Bosons with frustrated hopping on the trellis lattice at fixed chemical potential: moment bootstrap

Each site of the infinite trellis lattice (the 3.3.3.4.4 tiling, of ladders joined by zigzag bonds) holds any number of bosons, n = b†b. A site has 2 leg bonds, 1 rung bond and 2 zigzag bonds.
H = Σ_leg (b_i†b_j + h.c.) + 2 Σ_rung (b_i†b_j + h.c.) + Σ_zigzag (b_i†b_j + h.c.) + 2 Σ n_i(n_i − 1) − 2 Σ n_i.
Bound e, the lowest energy per site over all particle numbers.

Bounds and proved ranges are rounded outwards (lower ends down, upper ends up). Gaps come from the rounded bounds.

For a first lower bound, dropping (b_i + b_j)†(b_i + b_j) ≥ 0 from every bond leaves 2n(n − 1) − 8n on each site. For n = 0, 1, 2, … this convex function starts 0, −8, −12, −12, −8, so e ≥ −12.

Trial states give the upper bounds −5.61 from a mean-field product with ⟨n⟩ = 1.77 and |⟨b⟩| = 1.27; −5.75 from a product of clusters of 4 sites.

The bootstrap works with the moments of a large periodic lattice's ground state, which stays a ground state when averaged over the space group, complex conjugation and the global phase. Let 1 be a neighbour of site 0 across a leg bond, 2 be a neighbour across a rung bond and 3 be a neighbour across a zigzag bond, and average over the choices. Then
e = −2⟨n⟩ + 2⟨b†²b²⟩ + 2⟨b₀†b₁⟩ + 2⟨b₀†b₂⟩ + 2⟨b₀†b₃⟩.
Minimizing this under constraints that the ground state obeys gives a lower bound. For any operators O, the matrix ⟨O†O′⟩ is positive (positivity), and ⟨[H, O]⟩ = 0 (stationarity). As no O can lower the energy, the matrix G(O, O′) = ½⟨O†[H, O′] + O′†[H, O]⟩ is positive too (stability). For example,
G(b, b) = 2⟨n⟩ − 4⟨b†²b²⟩ − 2⟨b₀†b₁⟩ − 2⟨b₀†b₂⟩ − 2⟨b₀†b₃⟩
G(b†, b†) = −2 + 6⟨n⟩ + 4⟨b†²b²⟩ + 2⟨b₀†b₁⟩ + 2⟨b₀†b₂⟩ + 2⟨b₀†b₃⟩
G(n, n) = −2⟨b₀†b₁⟩ − 2⟨b₀†b₂⟩ − 2⟨b₀†b₃⟩
G(b², b²) = −8⟨b†³b³⟩ − 4⟨b₀†²b₀b₁⟩ − 4⟨b₀†²b₀b₂⟩ − 4⟨b₀†²b₀b₃⟩
G(b†b², b†b²) = −2⟨b†²b²⟩ − 10⟨b†³b³⟩ − 4⟨b†⁴b⁴⟩ − 4⟨b₀†²b₀b₁⟩ − 4⟨b₀†²b₀b₂⟩ − 4⟨b₀†²b₀b₃⟩ − 2⟨b₀†³b₀²b₁⟩ − 2⟨b₀†³b₀²b₂⟩ − 2⟨b₀†³b₀²b₃⟩
G(b†², b†²) = 48⟨n⟩ + 48⟨b†²b²⟩ + 8⟨b†³b³⟩ + 8⟨b₀†b₁⟩ + 8⟨b₀†b₂⟩ + 8⟨b₀†b₃⟩ + 4⟨b₀†²b₀b₁⟩ + 4⟨b₀†²b₀b₂⟩ + 4⟨b₀†²b₀b₃⟩
G(b, b†b²) = −2⟨b†²b²⟩ − 4⟨b†³b³⟩ − 2⟨b₀†²b₀b₁⟩ − 2⟨b₀†²b₀b₂⟩ − 2⟨b₀†²b₀b₃⟩

The first rung is positivity for the operators 1, b₀², b₀³, and b, b† and n on site 0 and its 5 neighbours. Later rungs add stationarity and stability, which grow with the moments in use, and these groups of operators with their adjoints (not counting any that the first rung has):
hops (10 operators): b_i†b_j, n_j on bonds at site 0
far (20 operators): b within two steps
cubics (52 operators): b_i, n_i b_i, n_i b_j, b_i†b_j² on the hops' bonds
pairs (21 operators): b_i², b_i b_j there
quartics (31 operators): b_i†²b_i², b_i†²b_i b_j, n_i n_j there
integers: ⟨O†(n₀ − m)(n₀ − m − 1)O′⟩ is positive, for m = 0…3 and O of degree 2 or less
Each dual certificate is checked in interval arithmetic. Its residual is controlled by a priori bounds ⟨b†ᵏbᵏ⟩ ≤ 3.0, 6.0, 12, 24, … for k = 1, 2, …, which follow from G(bᵏ, bᵏ) ≥ 0.

Each row keeps the earlier constraints. Where there was a choice, the first column shows the gap that each candidate would leave, and the best was taken. Gaps to −5.75 are relative to the size of the best trial state's hopping energy, which is 6.53.
gap if added | added | moments | largest matrix | e ≥ | gap | seconds (other candidates excluded)
– | first rung | 17 | 7 | −8.51 | 42% | 0.03
– | stationarity and stability | 32 | 7 | −8.51 | 42% | 0.02
hops 16%, far 42%, cubics 21%, pairs 42%, quartics 36%, integers 42% | hops | 204 | 17 | −6.81 | 16% | 0.1
far 16%, cubics 14%, pairs 16%, quartics 13%, integers 16% | quartics | 500 | 48 | −6.62 | 13% | 0.4
far 13%, cubics 12%, pairs 13%, integers 13% | cubics | 1339 | 48 | −6.56 | 12% | 4
far 11%, pairs 12%, integers 12% | far | 1755 | 48 | −6.47 | 11% | 9
pairs 11%, integers 11% | pairs | 1755 | 48 | −6.47 | 11% | 8
– | integers | 1755 | 48 | −6.47 | 11% | 12
The last rung has 185 stationarity equations. Its gap is 16% without stability, 14%* without quartics, 13% without cubics, 13% without hops, 12% without far and still 11% without any one of stationarity, integers or pairs. An asterisk means that the solver stalled short of the optimum, and the entry is the best that was certified with those constraints or some of them.

Some optimal moments of the first and last rungs follow. They are uncertified, and quantities at an optimum use their unrounded values. Extremizing a moment on the last rung, with the energy held below the best trial state's, proves a range for it. A dash marks a first-rung moment that isn't in e, or a range that wasn't calculated.
moment | first rung | last rung | proved range
⟨n⟩ | 2.06 | 1.87 | 1.57 to 2.00
⟨b†²b²⟩ | 2.19 | 2.33 | 1.55 to 2.74
⟨b₀†b₁⟩ | −1.80 | −1.47 | −1.77 to −0.48
⟨b₀†b₂⟩ | −2.063 | −1.754 | –
⟨b₀†b₃⟩ | −0.516 | −0.477 | –
⟨n₀n₁⟩ | – | 3.344 | –
⟨b†³b³⟩ | – | 1.816 | –
At the last optimum, G(b, b†b²)² ≤ G(b, b) G(b†b², b†b²) reads 0.905² ≤ 1.79 × 6.21. The bounds leave open whether the density is exactly 2. In all, −6.47 ≤ e ≤ −5.75. Fitted to the last rung's moments, the operator A ≈ b₀ + 0.32n₀b₀ + 0.33 Σ_leg b_j + 0.66 Σ_rung b_j + 0.6 Σ_zigzag b_j + 0.014n₀ Σ_leg b_j − 0.13n₀ Σ_rung b_j − 0.086n₀ Σ_zigzag b_j + 0.054 Σ_leg n_j b_j − 0.035 Σ_rung n_j b_j + 0.11 Σ_zigzag n_j b_j has ⟨A†A⟩ = 0.0016 before rounding, against 1.9 for its first term alone, so its square is a nearly tight constraint.

With stationarity, stability, hops, quartics and cubics added, at other chemical potentials:
coefficient of Σ n | e ≥ | trial state's e | ⟨n⟩
0 | −3.33 | −2.70 | 0.97 to 1.52
−1 | −4.81 | −4.09 | 1.24 to 1.78
−3 | −8.57 | −7.66 | 1.77 to 2.30
−4 | −10.83 | −9.84 | 2.03 to 2.55